Weighted clusters for the spin-1/2 Heisenberg model on a modulated checkerboard lattice, J = (−0.4, 1, −0.5, 0.4)

Spins 1/2 sit on an infinite checkerboard lattice with a periodic pattern of couplings. Its 2D cell has four sites (A1 to A4), and A3(1,0) is A3 shifted by (1,0) cells. Each cell's twelve bonds form four symmetry classes:
class 1, J₁ = −0.4: A1–A2, A1–A3(1,0), A2–A4(1,0), A3–A4 (making squares)
class 2, J₂ = 1: A1–A4, A2–A3(1,−1) (making dimers)
class 3, J₃ = −0.5: A1–A2(0,1), A1–A3, A2–A4, A3–A4(0,1) (making squares)
class 4, J₄ = 0.4: A1–A4(1,1), A2–A3 (making dimers)
H = Σ J Sᵢ·Sⱼ counts each bond once, with ħ = 1. Bound the ground-state energy per site, e.

Bounds are rounded outwards (lower ones down, upper ones up). Gaps and percentages come from the printed numbers.

Let c₁, c₂, c₃, c₄ be the means of ⟨S·S⟩ over each class. Then e = −0.4 c₁ + 0.5 c₂ − 0.5 c₃ + 0.2 c₄. Adding angular momenta shows −c₁ ≥ −1/4 on a bond, c₂ ≥ −3/4 on a bond, −c₃ ≥ −1/4 on a bond and c₂ + c₄ ≥ −1 on a two-arm star (A1, A4, A4(1,1)). Multiplying by 0.4, 0.3, 0.5 and 0.2 and summing gives e ≥ −0.6500.

Any state bounds e from above. These repeat a unit along the given cell vectors, perhaps with commuting or disjoint gates on top, so that interval arithmetic can evaluate them on the infinite lattice.
optimized unit | repeated by | e ≤
eight unentangled spins | (1,1) (1,−1) | −0.2 + 10⁻⁶
eight spins with 24 commuting gates exp(−iθSᶻSᶻ), one a bond, in local axes | (1,1) (1,−1) | −0.375 + 10⁻⁶
two 12-site clusters | (2,0) (0,3) | −0.3819
two 12-site clusters joined by six 4-site gates | (2,0) (0,3) | −0.3829

For Anderson's cluster bound, spread one cell's total couplings, −1.6 for c₁, 2 for c₂, −2 for c₃ and 0.8 for c₄, over the matching terms in a cluster, to make an operator W. Averaged over its symmetry copies, ⟨W⟩ = 4e in the ground state, so e ≥ λ/4 for its lowest eigenvalue λ. The weights can be tuned, and other terms added with weights that cancel over equivalent places, since neither changes that average. These are five of 46 clusters tried with tuned weights, each the best trade-off of bound and simplicity in its size range, except III, picked as a weaker contrast:
I, a tetrahedron with two of its twelve neighbours: A1, A2, A3, A4, A1(−1,−1), A4(1,1)
II, a tetrahedron with four of its twelve neighbours: A1, A2, A3, A4, A1(0,−1), A4(0,1), A2(−1,1), A3(1,−1)
III, a class-2 bond with four of its eight neighbours and two further sites: A1, A4, A2, A3, A2(0,1), A3(0,−1), A2(−1,1), A3(1,−1)
IV, a class-1 bond with its eight neighbours and one further site: A1, A2, A3, A4, A3(1,0), A2(0,1), A4(1,1), A4(1,0), A1(0,−1), A3(1,−1), A1(−1,−1)
V, a class-1 square with its eight neighbours: A1, A2, A4(1,0), A3(1,0), A3, A1(0,−1), A2(1,0), A4(1,1), A4, A1(1,0), A2(0,1), A3(1,−1)

The table has certified lower bounds on e, with the number of free weights in brackets. The gap is from a row's best bound to the best trial state's energy, relative to that energy's magnitude, 0.3829.
cluster | sites | bonds by class | equal weights | tuned weights | added pair terms | added four-site terms | gap | seconds
I | 6 | 2+1+2+3 | −0.4347 | −0.3995 (1) | none free | none free | 4.3% | <0.1
II | 8 | 4+3+4+1 | −0.4115 | −0.3978 (3) | none free | none free | 3.9% | 0.1
III | 8 | 2+3+4+1 | −0.4485 | −0.4002 (2) | −0.4002 (3) | none free | 4.5% | 0.1
IV | 11 | 7+3+6+4 | −0.4385 | −0.3968 (16) | −0.3963 (34) | not run | 3.5% | 2
V | 12 | 8+4+8+4 | −0.3975 | −0.3966 (2) | none free | none free | 3.6% | 0.2
On IV, tuned weights close 75% of the gap from −0.4385 and added pair terms 0.90%.

Number the sites of II from 1 to 8. Each row's terms share its weight evenly.
for | terms | equal weight | mean in a ground state of that W | tuned weight
c₁ | 1–2, 3–4 | −0.8 | −0.031 | −0.99
c₁ | 5–8, 6–7 | −0.8 | 0.027 | −0.61
c₂ | 1–4 | 2/3 | −0.748 | 0.16
c₂ | 2–8, 3–7 | 4/3 | −0.589 | 1.84
c₃ | 1–3, 2–4 | −1 | 0.030 | −1.15
c₃ | 2–5, 3–6 | −1 | 0.037 | −0.85
c₄ | 2–3 | 0.8 | −0.373 | 0.8
Equal weights let c₂ be −0.748 on 1–4 but −0.589 on the equivalent 2–8. Tuning gives these two terms the weights 0.16 and 0.92, and both means become −0.688 in a mixture of the tuned W's lowest states. For total Sᶻ = 0, 1, 2, 3, 4, W's lowest levels are −1.5914, −1.5873, −1.5866, −1.0863, −0.2000. With these rounded weights, interval Cholesky factorization proves W ≥ −1.5914, so e ≥ −0.3979. The table's −0.3978 comes from a separate certificate, with the weights tuned to seven decimals.

The best lower bound is the table's entry for IV with added pair terms, whose certificate isn't printed. So −0.3963 ≤ e ≤ −0.3829, which is 0.1829 to 0.1963 below the unentangled state's −0.2. Diagonalizing 16 sites with periods (2,0) (0,2) gives an uncertified −0.3961.
uncertified mean | optimum of cluster IV | best trial state | difference × coefficient in e
c₁ | −0.0223 | −0.0069 | −0.0062
c₂ | −0.6946 | −0.7325 | −0.0190
c₃ | 0.0316 | 0.0069 | 0.0124
c₄ | −0.2107 | −0.0803 | 0.0261
The last column adds up to 0.0133, which differs from cluster IV's gap of 0.0134 owing to rounding.

Retuning cluster V, without added terms, at other values of J₃ gives these bounds, beside its uncertified means:
J₃ | e ≥ | c₁ | c₂ | c₃ | c₄
−1.1 | −0.4717 | −0.18 | −0.58 | 0.17 | −0.31
−0.9 | −0.4393 | −0.15 | −0.62 | 0.15 | −0.28
−0.7 | −0.4128 | −0.11 | −0.66 | 0.11 | −0.24
−0.3 | −0.3963 | 0.04 | −0.70 | −0.03 | −0.21
−0.1 | −0.4095 | 0.10 | −0.67 | −0.10 | −0.21
0.3 | −0.4773 | 0.19 | −0.56 | −0.24 | −0.26
Used as a trial state at another J₃, the original ground state has energy e + (c₃)(J₃ + 0.5), which can't be below that row's bound. Since e ≤ −0.3829, J₃ = −0.1 gives c₃ ≥ (−0.4095 + 0.3829)/0.4 ≥ −0.067 and J₃ = −0.9 gives c₃ ≤ (−0.4393 + 0.3829)/(−0.4) ≤ 0.141.